An electron in a nanocrystal of cubic symmetry with 38 facets

In nm, the crystal is cut out by x ≤ 3, x + y + z ≤ 5 and 3x + y + z ≤ 10, with their images under every permutation and sign change of x, y and z. Bound the lowest eigenvalue λ of the continuum −∇² with hard walls, and the confinement energy 38.1λ/m meV for an effective mass of m = 0.067 electron masses.

Bounds are rounded outwards (lower ones down, upper ones up). Gaps, percentages and energies in meV come from the printed bounds.

facet | copies | corners | area | distance from (0, 0, 0) | copies×area/distance
x = 3 | 6 | (3, 0, −1), (3, 1, 0), (3, 0, 1), (3, −1, 0) | 2 | 3 | 4
x + y + z = 5 | 8 | (5/2, 5/2, 0), (0, 5/2, 5/2), (5/2, 0, 5/2) | 25√3/8 | 5√3/3 | 15
3x + y + z = 10 | 24 | (3, 1, 0), (5/2, 5/2, 0), (5/2, 0, 5/2), (3, 0, 1) | 7√11/8 | 10√11/11 | 231/10

The volume is 12 + 125/3 + 70 = 371/3, and a ball of that volume has a lower level (Faber–Krahn), so λ ≥ 1.033. A trial state that is constant on scaled copies of the surface gives λ ≤ π²Σ(area/distance)/(3×volume) ≈ π²×42.100/(3×123.67), at most 1.120.

The section at height z or −z has the area S = 32 − 4z − 2z² for 0 ≤ z ≤ 1, 100/3 − 20z/3 − 2z²/3 for 1 ≤ z ≤ 5/2 and 200 − 120z + 18z² for 5/2 ≤ z ≤ 3. By Faber–Krahn in the plane it costs at least V = (2.4048255…)²π/S, so the lowest level of −f″ + Vf is a lower bound. With each slab's least V, integrate −f″ + Vf = 0.962f downwards from f(3) = 0:

down to z | largest S | V ≥ | −f′/f
2.8 | 5.120 | 3.54 | 5.17
2.6 | 9.680 | 1.87 | 2.65
2.4 | 13.49 | 1.34 | 1.78
2.2 | 15.44 | 1.17 | 1.35
2 | 17.33 | 1.04 | 1.07
1.8 | 19.17 | 0.947 | 0.881
1.6 | 20.96 | 0.866 | 0.732
1.4 | 22.69 | 0.800 | 0.610
1.2 | 24.37 | 0.745 | 0.505
1 | 26.00 | 0.698 | 0.410
0.8 | 27.52 | 0.660 | 0.323
0.6 | 28.88 | 0.629 | 0.241
0.4 | 30.08 | 0.604 | 0.161
0.2 | 31.12 | 0.583 | 0.082
0 | 32.00 | 0.567 | 0.0026

With no node and f still growing at the middle, λ ≥ 0.962. Among states even under x → −x, y → −y and z → −z, Liu's Crouzeix–Raviart bound (9124 faces) puts the first two levels above 1.00 and 3.01. Given the second, Lehmann–Goerisch turns each Ritz upper bound into a lower one, here with polynomials on 87 tetrahedra:

degree | functions | lower | upper | gap/upper | time
2 | 131 | 1.046 | 1.061 | 1.4% | 20 ms
3 | 423 | 1.0510 | 1.0522 | 0.11% | 40 ms
4 | 982 | 1.05135 | 1.05167 | 0.030% | 0.1 s
6 | 3249 | 1.051475 | 1.051530 | 0.0052% | 0.7 s

With 1.051475 ≤ λ ≤ 1.051530, the energy is 597.928 to 597.960 meV, of which Faber–Krahn proves 98% and the slices 91%. The lowest level that is odd under x → −x lies in [2.14779, 2.14864], by the same method, so it is 623.39 to 623.92 meV higher.